Cutting an 11-site piece of the triangular lattice into fragments: lower bounds in the extended Hubbard model

The sites, with one orbital each, lie on a triangular grid:

   1   2   3
 4   5   6   7
           8   9  10
                11

The 18 nearest-neighbour bonds are 1–2–3, 4–5–…–11, 1–4, 1–5, 2–5, 2–6, 3–6, 3–7, 6–8, 7–9 and 9–11. The Hamiltonian is H = −t Σ hᵢⱼ + U Σ nᵢ↑nᵢ↓ + V Σ (nᵢ − 1)(nⱼ − 1), where hᵢⱼ = Σσ (c†ᵢσ cⱼσ + h.c.) hops along a bond. Here t = 1, U = 3 and V = 0.5 on the bonds, so energies are in units of t.

We bound E₀, the lowest energy of this finite lattice model with six electrons, using interacting pieces of at most six sites.

Bounds are rounded outwards (lower ones down, upper ones up, after a tiny safety margin that can shift even round values). Gaps and percentages come from the printed numbers.

From above, the best determinant found gives −12.452 and a Lanczos vector of spin 0 over 27,225 determinants gives E₀ ≤ −12.902, with a hopping energy of −15.4. For a lower bound, put xᵢ = nᵢ − 1 and qᵢ = xᵢ²/2. Since Σxᵢ = −5, the on-site terms equal 3Σqᵢ − 7.5, and any multiple μ(Σxᵢ + 5) can be subtracted. If H is cut into pieces, E₀ is at least the sum of their lowest eigenvalues, each taken over all electron numbers N and spins S (Anderson's bound).

Start with the bonds. Each term is shared equally among those of the 18 pieces that contain it. Here μ = −4.8, which leaves a constant of 16.5. Like pieces share a row.

piece | how many | N, S | energy ≥
−h₁₂ + q₁ + 0.75q₂ + 1.6x₁ + 1.2x₂ + 0.5x₁x₂ | 6 | 1, 1/2 | −1.972
−h₁₄ + q₁ + 1.5q₄ + 1.6x₁ + 2.4x₄ + 0.5x₁x₄ | 1 | 1, 1/2 | −2.413
−h₂₅ + 0.75(q₂ + q₅) + 1.2(x₂ + x₅) + 0.5x₂x₅ | 2 | 2, 0 | −1.879
−h₂₆ + 0.75q₂ + 0.6q₆ + 1.2x₂ + 0.96x₆ + 0.5x₂x₆ | 3 | 2, 0 | −1.928
−h₃₆ + q₃ + 0.6q₆ + 1.6x₃ + 0.96x₆ + 0.5x₃x₆ | 2 | 2, 0 | −1.943
−h₄₅ + 1.5q₄ + 0.75q₅ + 2.4x₄ + 1.2x₅ + 0.5x₄x₅ | 3 | 1, 1/2 | −2.320
−h₁₀,₁₁ + 1.5(q₁₀ + q₁₁) + 2.4(x₁₀ + x₁₁) + 0.5x₁₀x₁₁ | 1 | 0, 0 | −2.801

So E₀ ≥ 16.5 − 6×1.972 − 2.413 − 2×1.879 − 3×1.928 − 2×1.943 − 3×2.320 − 2.801 = −20.934. The pieces' ground states disagree: ⟨q₁₀⟩ is 0.345 in {9, 10} but 0.500 in {10, 11} (the symmetry-averaged trial state has 0.274). Moving a little of a term to the piece where it contributes the higher energy raises the sum.

The next table tunes the shares, then adds a free-electron piece that spans the whole graph (its minimum is −Σ|one-electron levels|), and then lets overlapping pieces trade terms Sᵢ·Sⱼ, xᵢxⱼ and longer hops that cancel in the sum. Each entry has its own tuned μ. A piece that lies inside a larger one is dropped.

pieces | how many | sites in each | equal | tuned | free piece | trades | gap/hopping energy | seconds
bonds | 18 | 2 | −20.862 | −19.963 | −15.614 | −15.614 | 18% | 1.9
stars (a site and its neighbours) | 5 | 5–6 | −14.439 | −13.553 | −13.396 | −13.274 | 2.4% | 8.1
connected triples | 30 | 3 | −21.385 | −18.566 | −14.099 | −13.864 | 6.2% | 9.6
triangles | 8 | 3 | −19.324 | −18.697 | −14.101 | −14.094 | 7.7% | 0.9
connected sets of four | 49 | 4 | −18.830 | −15.739 | −13.915 | −13.497 | 3.9% | 76
fused triangles (joined in pairs where they share a bond) | 7 | 3–4 | −17.085 | −16.220 | −13.952 | −13.744 | 5.5% | 2.4

For the stars, the three steps remove 58%, 10% and 8% of the equal shares' gap.

Here is a whole certificate on the stars, with the shares from the column “free piece” rounded. Here μ = −2.78, which leaves a constant of 6.4. One piece is left with no terms. A piece's slack is its mean in the trial state less its bound.

piece | copies | N, S | energy ≥ | slack
−0.35h₁₂ − 0.68h₁₄ − 0.91h₁₅ − 0.34h₂₅ − 0.14h₂₆ − 0.59h₄₅ − 0.37h₅₆ + 3(q₁ + q₄) + 1.8q₂ + 2.85q₅ − 0.03q₆ + 2.49x₁ + 0.94x₂ + 2.32x₄ + 2.43x₅ + 0.06x₆ + 0.5(x₁x₂ + x₁x₄ + x₁x₅ + x₄x₅) + 0.65x₂x₅ − 0.01x₂x₆ + 0.17x₅x₆ | 1 | 4, 0 | −3.693 | 0.078
−0.13h₂₃ − 0.19h₂₅ − 0.44h₂₆ − 0.56h₃₆ − 0.18h₃₇ − 0.2h₅₆ − 0.54h₆₇ − 0.4h₆₈ − 0.24h₇₈ + 1.2q₂ + 2.51q₃ + 0.15q₅ + 2.82q₆ + 1.43q₇ + 0.8q₈ + 1.07x₂ + 1.76x₃ + 0.17x₅ + 2.44x₆ + 1.06x₇ + 0.74x₈ + 0.5x₂x₃ − 0.15x₂x₅ + 0.51x₂x₆ + 0.58x₃x₆ + 0.29x₃x₇ + 0.33x₅x₆ + 0.34x₆x₇ + 0.38x₆x₈ + 0.18x₇x₈ | 1 | 4, 0 | −2.973 | 0.148
−0.13(h₃₆ + h₈₉) − 0.1h₃₇ − 0.09h₆₇ − 0.06h₆₈ − 0.43h₇₈ − 0.03h₇₉ + 0.49q₃ + 0.21q₆ + 1.2q₇ + 1.19q₈ + 0.03q₉ + 0.35x₃ + 0.2x₆ + 1.02x₇ + 1.1x₈ + 0.12x₉ − 0.08x₃x₆ + 0.21x₃x₇ + 0.16x₆x₇ + 0.12x₆x₈ + 0.22x₇x₈ + 0.13x₇x₉ + 0.05x₈x₉ | 1 | 3, 1/2 | −1.274 | 0.058
−0.02h₇₈ − 0.53h₇₉ − 0.57h₈₉ − 0.85(h₉,₁₀ + h₉,₁₁) − 1.07h₁₀,₁₁ + 0.37q₇ + 1.01q₈ + 2.97q₉ + 3(q₁₀ + q₁₁) + 0.3x₇ + 0.59x₈ + 2.33x₉ + 2.71(x₁₀ + x₁₁) + 0.1x₇x₈ + 0.37x₇x₉ + 0.45x₈x₉ + 0.5(x₉x₁₀ + x₉x₁₁ + x₁₀x₁₁) | 1 | 3, 1/2 | −4.631 | 0.071
−0.65h₁₂ − 0.32h₁₄ − 0.09h₁₅ − 0.87h₂₃ − 0.47h₂₅ − 0.42h₂₆ − 0.31(h₃₆ + h₇₈) − 0.72h₃₇ − 0.41h₄₅ − 0.43h₅₆ − 0.37h₆₇ − 0.54h₆₈ − 0.44h₇₉ − 0.3h₈₉ − 0.15(h₉,₁₀ + h₉,₁₁) + 0.07h₁₀,₁₁ + 0.29x₁ + 0.77x₂ + 0.67x₃ + 0.46x₄ + 0.18x₅ + 0.08x₆ + 0.4x₇ + 0.35x₈ + 0.33x₉ + 0.07(x₁₀ + x₁₁) | 1 | free | −7.242 | 0.155

So E₀ ≥ 6.4 − 3.693 − 2.973 − 1.274 − 4.631 − 7.242 = −13.413. The slacks add up to 0.510, which is this certificate's gap up to rounding, and 30% of that lies in the free piece. The best entry in the table of all the cuts gives −13.274 ≤ E₀ ≤ −12.902.